A gap from dropping squares of the density: one C–H σ bond and one C–N π bond of formaldoxime with its C–H5 bond stretched to 1.80 Å

Formaldoxime (CH₃NO, SMILES C=NO), with its C–H5 bond stretched from 1.08 to 1.80 Å. Bond lengths in Å: C–N 1.26. We keep 4 electrons in 4 localized RHF/cc-pVDZ orbitals, and freeze the other 20. Filled in the mean field: 1 = π(C–N), 2 = σ(C–H5). Empty: 3 = σ*(C–H5), 4 = π*(C–N).
H = Σ h_pq E_pq + ½ Σ (pq|rs) (E_pq E_rs − δ_qr E_ps), where E_pq = a†_p↑ a_q↑ + a†_p↓ a_q↓. It is defined by these rounded integrals, in millihartree, with h_pq = h_qp and (pq|rs) = (qp|rs) = (rs|pq). Any others are small, and are set to zero.
h11 = −1625, h22 = −1614, h33 = −1334, h44 = −1303, h14 = −80, h23 = −190
(11|11) = 515, (11|22) = 321, (11|33) = 340, (11|44) = 509, (22|22) = 503, (22|33) = 501, (22|44) = 341, (33|33) = 535, (33|44) = 364, (44|44) = 532
(12|12) = 11, (13|13) = 10, (14|14) = 154, (23|23) = 162, (24|24) = 16, (34|34) = 17
(11|14) = −44, (11|23) = 96, (22|14) = 68, (22|23) = 7, (33|14) = 72, (33|23) = 5, (44|14) = −26, (44|23) = 109
(12|13) = 9, (12|24) = 12, (12|34) = 11, (13|24) = 11, (13|34) = 11, (14|23) = 37, (24|34) = 15

The aim is a proved window on the lowest singlet level of one symmetry, with a gap that comes from an operator below H whose levels can be written down. The exact low levels and their states were computed first, by diagonalization. No proof relies on them, but they were used to pose the problem, and help to choose the symmetry, where to start, which bounds to try or keep and when to stop. A ket such as |2ud0⟩ is the normalized, spin-adapted configuration with those occupations n1, n2, …, where u and d are single electrons that raise and lower the running spin by ½ (Condon–Shortley phases, creators in orbital order). Numbers are shown rounded, so 0.00 need not be exactly zero, and bounds are rounded outwards. Any number whose inputs aren't all shown comes from unrounded values, and a list of the lowest or largest may stop within a tie.

Setting up
Every term of H conserves the parity of n2 + n3. E₁ ≤ E₂ ≤ … are the levels of H on the 12 singlet configurations of 4 electrons with n2 + n3 even.
Measure energies from ⟨2200|H|2200⟩ = 2h11 + 2h22 + (11|11) + (22|22) + 4(11|22) − 2(12|12) = −2·1625 − 2·1614 + 515 + 503 + 4·321 − 2·11 = −4198. The mean field of |2200⟩, F_pq = h_pq + Σ_r n_r [(pq|rr) − ½(pr|rq)], has F11 = −479, F22 = −480, F33 = 176 and F44 = 227.
The lowest diagonal energies:
  |2200⟩ at 0
  ⟨2ud0|H|2ud0⟩ = F33 − F22 − (22|33) + 2(23|23) = 176 + 480 − 501 + 2·162 = 479 (σ → σ*)
  ⟨u20d|H|u20d⟩ = F44 − F11 − (11|44) + 2(14|14) = 227 + 479 − 509 + 2·154 = 505 (π → π*)
  |udud⟩ at 555, |2020⟩ at 670, |0202⟩ at 731

A trial state for E₁
Let ψ be the normalized lowest state in a trial space of selected configurations, with the mean μ (an upper bound), the residual r = (H − μ)ψ and the variance σ² = |r|². Select |2200⟩. Then μ = 0.0 and σ² = 54600. Adding a configuration f, with residual r and Δ = H_ff − μ, should lower μ by the second-order gain √(Δ²/4 + r²) − Δ/2 ≈ r²/Δ. Each addition cancels its share of σ², but brings new residuals.
Candidates to add:
  |2020⟩ (σ² → σ*²): r = 162, Δ = 670, gain 37, share 48%
  |uudd⟩: r = 45, Δ = 841, gain 2.4, share 4%
  |udud⟩: r = −48, Δ = 555, gain 4.1, share 4%
  |0202⟩ (π² → π*²): r = 154, Δ = 731, gain 31, share 43%
Add |2020⟩ and |0202⟩, the best two of these for μ. Then μ = −65.46 and σ² = 6010. If the first level is E and the second is at least β > μ, then ⟨(H − E)(H − β)⟩ ≥ 0 gives Temple's bound E ≥ μ − σ²/(β − μ), whose last term is the loss.

Dropping every square
For any occupations ν, put ρ_pp = n_p − ν_p and, for p < q, ρ_pq = E_pq + E_qp. With a and b running over these pairs, H = c + Σ u_a ρ_a + W, where W = ½ Σ (a|b) ρ_a ρ_b and u_pq = h_pq + Σ_r [ν_r (pq|rr) − ½(pr|rq)]. Any part of W with a positive definite matrix is a sum of squares and can be dropped, as in Onsager's argument.
Take ν from |2200⟩, so that u_pq = F_pq + ½ Σ_r (ν_r − 1)(pr|rq):
  u11 = −479 + ½(515 + 11 − 10 − 154) = −298
  u22 = −480 + ½(11 + 503 − 162 − 16) = −312
  u33 = 176 + ½(10 + 162 − 535 − 17) = −14
  u44 = 227 + ½(154 + 16 − 17 − 532) = 37.5
  u14 = −8.5, u23 = −2
There W has the mean ½ Σ (pq|pq)⟨ρ_pq²⟩ = 10 + 154 + 162 + 16 = 342, so c = −342. The matrix (a|b) is positive definite, by an exact check, so W ≥ 0. That leaves the one-electron operator 878 + Σ u_pq E_pq. Rotating the orbitals within each symmetry to diagonalize u turns its diagonal into −298.2, −312.0, −14.0 and 37.7. The lowest fillings in this sector:
  2200, one singlet: 878 − 2·298.22 − 2·312.01 = −342.5
  2110, one singlet: −342.46 + 312.01 − 13.99 = −44.4
  1201, one singlet: −342.46 + 298.22 + 37.7 = −6.5
So E₁ ≥ −343 and E₂ ≥ −45. With β = −45, E₁ ≥ −65.46 − 6010/20.46 = −360.

Keeping squares within bonds
To keep more, split the orbitals into pieces, and keep back from W some squares within single pieces. Borrow ½ε ρ_pq² for each pair across pieces, with ε the least whole number that makes the rest positive definite given Σ ρ_pp = 0. For such a pair u ρ_pq − ½ε ρ_pq² ≥ −(|u| + ε) m, where m can be n_p + n_q, 2 or 4 − n_p − n_q, and we take these for ν_p + ν_q below, at and above 2. What remains is a sum of independent pieces, whose levels add.
The pieces are (1,4) and (2,3). With nothing kept, ε = 0 and level 2 is β = −58, with one electron in (1,4) and three electrons in (2,3). Each round scans a grid of multiples for each square, and a grid of changes to all of them at once. Each row is the best of one scan.
Changing these multiples of squares, with any others as they were (a negative one is borrowed):
  40(ρ14 + 0.1(ρ44 − ρ11))²: ε = 0, β = −18
  45ρ23²: ε = 0, β = −13
  25(ρ11 + ρ44)²: ε = 0, β = −44
  15(ρ14 + 0.1(ρ44 − ρ11))², 15ρ23² and 50(ρ11 + ρ44)²: ε = 0, β = 22
Keep 15(ρ14 + 0.1(ρ44 − ρ11))², 15ρ23² and 50(ρ11 + ρ44)². Level 2 then has one electron in (1,4) and three electrons in (2,3). Another round finds nothing worth keeping.
Keeping 15(ρ14 + 0.1(ρ44 − ρ11))² + 15ρ23² + 50(ρ11 + ρ44)², an exact check allows ε = 0. The pairs across pieces take c to −342 and the u_pp to −298, −312, −14 and 37.5. Each piece's levels, for 0, 1, 2, … electrons:
  (1,4): 797; 363, 700; singlets 29, 396, 705 and triplet 336; 103, 439; 276
  (2,3): 624; 327, 625; singlets 28, 358, 628 and triplet 298; 1, 299; −28
The lowest sums that can be a singlet:
  nothing excited: −342 + 28.5 + 28.47 = −285.03
  one electron in (1,4) and three electrons in (2,3): −342 + 363.1 + 1 = 22.1
  the second singlet of (2,3): −342 + 28.5 + 358 = 44.5
So E₁ ≥ −286 and E₂ ≥ 22. With β = 22, E₁ ≥ −65.46 − 6010/87.5 = −135.

Keeping the Coulomb terms
For a diagonal bound, keep back C = ½κ Σ (pp|qq) ρ_pp ρ_qq − ½η Σ ρ_pp² from W, and borrow ½ε ρ_pq² for each p < q, with ε large enough that the rest is positive definite given Σ ρ_pp = 0. Since ρ_pq is at most m = 2 − |n_p + n_q − 2| in size, H is at least the diagonal B = c + Σ u_pp ρ_pp + C − Σ |u_pq| m − ½ε Σ m². Scan 21 pairs of κ and η. With β for level 2 of B, these rows have the best pair and some others:
  κ = 0 and η = 0: ε = 0, β = −65
  κ = 0.5 and η = 0: ε = 0.5, β = −59
  κ = 0.5 and η = 5: ε = 0, β = −61
  κ = 0.5 and η = 10: ε = 0, β = −66
  κ = 0.5 and η = 20: ε = 0, β = −76
  κ = 0.5 and η = 40: ε = 0, β = −96
  κ = 0.8 and η = 0: ε = 182, β = −1884
With κ = 0.5 and η = 0, an exact check allows ε = 0.5, and B is lowest in this sector for these occupations:
  2200, one singlet: −342 + 0 + 0 − 21 − 4 = −367
  2110, one singlet: −342 + 298 + 9 − 21 − 3 = −59
  1201, one singlet: −342 + 335.5 + 7.25 − 21 − 3 = −23.25
So E₁ ≥ −367 and E₂ ≥ −59. With β = −59, E₁ ≥ −65.46 − 6014/6.46 = −997.

Giving the squares back to the lowest configurations
On |2200⟩, |2ud0⟩ and |u20d⟩, B is −367, −59 and −23, whereas H_ff is 0, 479 and 505. On the rest, B ≥ 264. Of five such sets of lowest configurations that were tried, this one best combines a wide gap with a small matrix.
Let i and j run over a model space, and on the span of the other configurations let H be at least a diagonal matrix with entries b_f > e. Completing the square in their amplitudes folds them into the effective Hamiltonian M_ij = H_ij − Σ_f H_if H_fj/(b_f − e) (Löwdin's partitioning). As H − e has no more negative eigenvalues than M − e, and M falls as e rises, level k is at least the lesser of e and M's k-th eigenvalue.
Fold into |2200⟩, |2ud0⟩ and |u20d⟩, with b_f = B_f and e = 260. This e is a round value near the best one, which was found numerically. The largest terms:
  |2020⟩: couplings 162, −2.8, 0; H_ff = 670, b_f − e = 5
  |uudd⟩: couplings 45, 6.1, 8.6; H_ff = 841, b_f − e = 23
  |udud⟩: couplings −48, −2.1, −13; H_ff = 555, b_f − e = 23
  |u02d⟩: couplings 0, 63, 162; H_ff = 1181, b_f − e = 353
  |0202⟩: couplings 154, 0, 25; H_ff = 731, b_f − e = 73
Then:
  M11 = 0 − 162²/5 − 154²/73 − 48²/23 − … = −5765
  M22 = 479 − 154²/385 − 63²/353 − 6.1²/23 − … = 401
  M33 = 505 − 162²/353 − 63²/385 − 25²/73 − … = 399
  M13 = 0 − 154·25/73 − 48·13/23 − 45·8.6/23 + … = −99
  M12 = 0 + 162·2.8/5 − 45·6.1/23 − 48·2.1/23 + … = 75
M's lower triangle:
  |2200⟩: −5765
  |2ud0⟩: 75, 401
  |u20d⟩: −99, 6.7, 399
Its eigenvalues are −5767.5, 396 and 407. So E₂ ≥ 260. With β = 260, E₁ ≥ −65.46 − 6010/325.5 = −84.0.

Improving the trial state for E₁
Candidates to add:
  |uudd⟩: r = 0.960·45 − 0.211·64 − 0.186·64 = 17.8, Δ = 906, gain 0.35, share 5%
  |udud⟩ (π σ → σ* π*): r = −0.960·48 + 0.21·15 + 0.19·15 = −40, Δ = 620, gain 2.6, share 27%
  |0022⟩ (π² σ² → σ*² π*²): r = −0.211·154 − 0.186·162 = −62.6, Δ = 1478, gain 2.65, share 65%
Add |udud⟩ and |0022⟩, the best two of these for the window. Then μ = −71.01 and σ² = 210. So E₁ ≥ −71.01 − 210/331 = −71.65.

Result
So E₁ lies in [−71.65, −71.01], a window of 0.64. Diagonalization gives E₁ = −71.218 and E₂ = 403 (computed).
Temple's loss with each β, for the states with σ² = 6010 and 210.3:
  no squares kept, β = −45: 290 and 8.1
  squares within bonds, β = 22: 69 and 2.3
  Coulomb terms, β = −59: 930 and 17.5
  folding, β = 260: 18 and 0.64
  the exact E₂, β = 403: 13 and 0.44

A second case: one C–H σ bond and one C–N π bond of formaldoxime with its C–H5 bond stretched to 1.50 Å

Formaldoxime (CH₃NO, SMILES C=NO), with its C–H5 bond stretched from 1.08 to 1.50 Å. Bond lengths in Å: C–N 1.26. We keep 4 electrons in 4 localized RHF/cc-pVDZ orbitals, and freeze the other 20. Filled in the mean field: 1 = π(C–N), 2 = σ(C–H5). Empty: 3 = σ*(C–H5), 4 = π*(C–N).
Now H has these integrals:
h11 = −1657, h22 = −1802, h33 = −1340, h44 = −1342, h14 = −97, h23 = −178
(11|11) = 514, (11|22) = 343, (11|33) = 351, (11|44) = 508, (22|22) = 573, (22|33) = 553, (22|44) = 367, (33|33) = 576, (33|44) = 377, (44|44) = 532
(12|12) = 13, (13|13) = 10, (14|14) = 153, (23|23) = 159, (24|24) = 20, (34|34) = 17
(11|14) = −44, (11|23) = 88, (22|14) = 78, (22|23) = 11, (33|14) = 80, (33|23) = 1, (44|14) = −27, (44|23) = 102
(12|13) = 10, (12|24) = 15, (12|34) = 13, (13|24) = 12, (13|34) = 12, (14|23) = 36, (24|34) = 17

The aim is a proved window on the lowest singlet level of one symmetry, with a gap that comes from an operator below H whose levels can be written down. Again the exact levels and states were used to pose the problem, and help to choose the symmetry, where to start, which bounds to try or keep and when to stop.

Setting up
Every term of H conserves the parity of n2 + n3. E₁ ≤ E₂ ≤ … are the levels of H on the 12 singlet configurations of 4 electrons with n2 + n3 even.
Measure energies from ⟨2200|H|2200⟩ = 2h11 + 2h22 + (11|11) + (22|22) + 4(11|22) − 2(12|12) = −2·1657 − 2·1802 + 514 + 573 + 4·343 − 2·13 = −4485. The mean field of |2200⟩ has F11 = −470, F22 = −556, F33 = 299 and F44 = 235, with the rest at most 1 in size.
The lowest diagonal energies:
  |2200⟩ at 0
  ⟨u20d|H|u20d⟩ = F44 − F11 − (11|44) + 2(14|14) = 235 + 470 − 508 + 2·153 = 503 (π → π*)
  ⟨2ud0|H|2ud0⟩ = F33 − F22 − (22|33) + 2(23|23) = 299 + 556 − 553 + 2·159 = 620 (σ → σ*)
  |udud⟩ at 702, |0202⟩ at 730

A trial state for E₁
Select |2200⟩. Then μ = 0.0 and σ² = 53200.
Candidates to add:
  |2020⟩ (σ² → σ*²): r = 159, Δ = 965, gain 26, share 47.5%
  |uudd⟩: r = 42, Δ = 984, gain 1.8, share 3%
  |udud⟩: r = −48, Δ = 702, gain 3.3, share 4%
  |0202⟩ (π² → π*²): r = 153, Δ = 730, gain 31, share 44%
Add |2020⟩ and |0202⟩, the best two of these for μ. Then μ = −54.6 and σ² = 5340.

Dropping every square
Take ν from |2200⟩, so that u_pq = F_pq + ½ Σ_r (ν_r − 1)(pr|rq):
  u11 = −470 + ½(514 + 13 − 10 − 153) = −288
  u22 = −556 + ½(13 + 573 − 159 − 20) = −352.5
  u33 = 299 + ½(10 + 159 − 576 − 17) = 87
  u44 = 235 + ½(153 + 20 − 17 − 532) = 47
  u14 = −7, u23 = 0.5
There W has the mean ½ Σ (pq|pq)⟨ρ_pq²⟩ = 10 + 153 + 159 + 20 = 342, so c = −342. The matrix (a|b) is positive definite, by an exact check, so W ≥ 0. That leaves the one-electron operator 939 + Σ u_pq E_pq. Rotating the orbitals within each symmetry to diagonalize u turns its diagonal into −288.1, −352.5, 87.0 and 47.1. The lowest fillings in this sector:
  2200, one singlet: 939 − 2·288.15 − 2·352.5 = −342.3
  1201, one singlet: −342.2935 + 288.1462 + 47.146 = −7.001
  2110, one singlet: −342.3 + 352.5 + 87.0 = 97.2
So E₁ ≥ −343 and E₂ ≥ −8. With β = −8, E₁ ≥ −54.6 − 5340/46.6 = −170.

Keeping squares within bonds
The pieces are (1,4) and (2,3). With nothing kept, ε = 0 and level 2 is β = −7, with the second singlet of (1,4).
Changing these multiples of squares:
  35(ρ14 + 0.1(ρ44 − ρ11))²: ε = 0, β = 68
  45ρ23²: ε = 0, β = 74
  −25(ρ11 + ρ44)²: ε = 0, β = −7
  25(ρ14 + 0.1(ρ44 − ρ11))², 25ρ23² and 10(ρ11 + ρ44)²: ε = 0, β = 93
Keep 25(ρ14 + 0.1(ρ44 − ρ11))², 25ρ23² and 10(ρ11 + ρ44)². Level 2 then has one electron in (1,4) and three electrons in (2,3). Another round finds nothing worth keeping.
Keeping 25(ρ14 + 0.1(ρ44 − ρ11))² + 25ρ23² + 10(ρ11 + ρ44)², an exact check allows ε = 0. The pairs across pieces take c to −342 and the u_pp to −288, −352.5, 87 and 47. Each piece's levels, for 0, 1, 2, … electrons:
  (1,4): 617; 323, 660; singlets 46, 436, 728 and triplet 336; 82, 419; 135
  (2,3): 705; 377, 817; singlets 47, 539, 932 and triplet 439.5; 112, 552; 174
The lowest sums that can be a singlet:
  nothing excited: −342 + 46.28 + 47.16 = −248.6
  one electron in (1,4) and three electrons in (2,3): −342 + 323.2 + 112 = 93.2
  three electrons in (1,4) and one electron in (2,3): −342 + 82.2 + 377.5 = 117.7
So E₁ ≥ −249 and E₂ ≥ 93. With β = 93, E₁ ≥ −54.63 − 5340/147.6 = −90.9.
Keeping the Coulomb terms was also tried, and gives β = −19.5 in the best try (computed), so it isn't used. Treating the lowest few configurations exactly was also tried, and gives β = 431 in the best try (computed), but the simpler bounds above are kept.

Improving the trial state for E₁
Candidates to add:
  |2002⟩: r = 0.970·20 − 0.15·17 − 0.19·13 = 14.4, Δ = 1314, gain 0.16, share 4%
  |uudd⟩: r = 0.970·41.6 − 0.19·62 − 0.15·62 = 19, Δ = 1039, gain 0.35, share 7%
  |udud⟩ (π σ → σ* π*): r = −0.970·48 + 0.19·10 + 0.15·10 = −43.2, Δ = 757, gain 2.5, share 35%
  |0022⟩ (π² σ² → σ*² π*²): r = −0.19·159 − 0.15·153 = −53, Δ = 1758, gain 1.6, share 53%
Add |udud⟩ and |0022⟩, the best two of these for the window. Then μ = −58.89 and σ² = 368. So E₁ ≥ −58.888 − 368/151.9 = −61.32.

Result
So E₁ lies in [−61.32, −58.88], a window of 2.44. Diagonalization gives E₁ = −59.210 and E₂ = 458 (computed).
Temple's loss with each β, for the states with σ² = 5340 and 368:
  no squares kept, β = −8: 110 and 7.2
  squares within bonds, β = 93: 36 and 2.4
  the exact E₂, β = 458: 10 and 0.71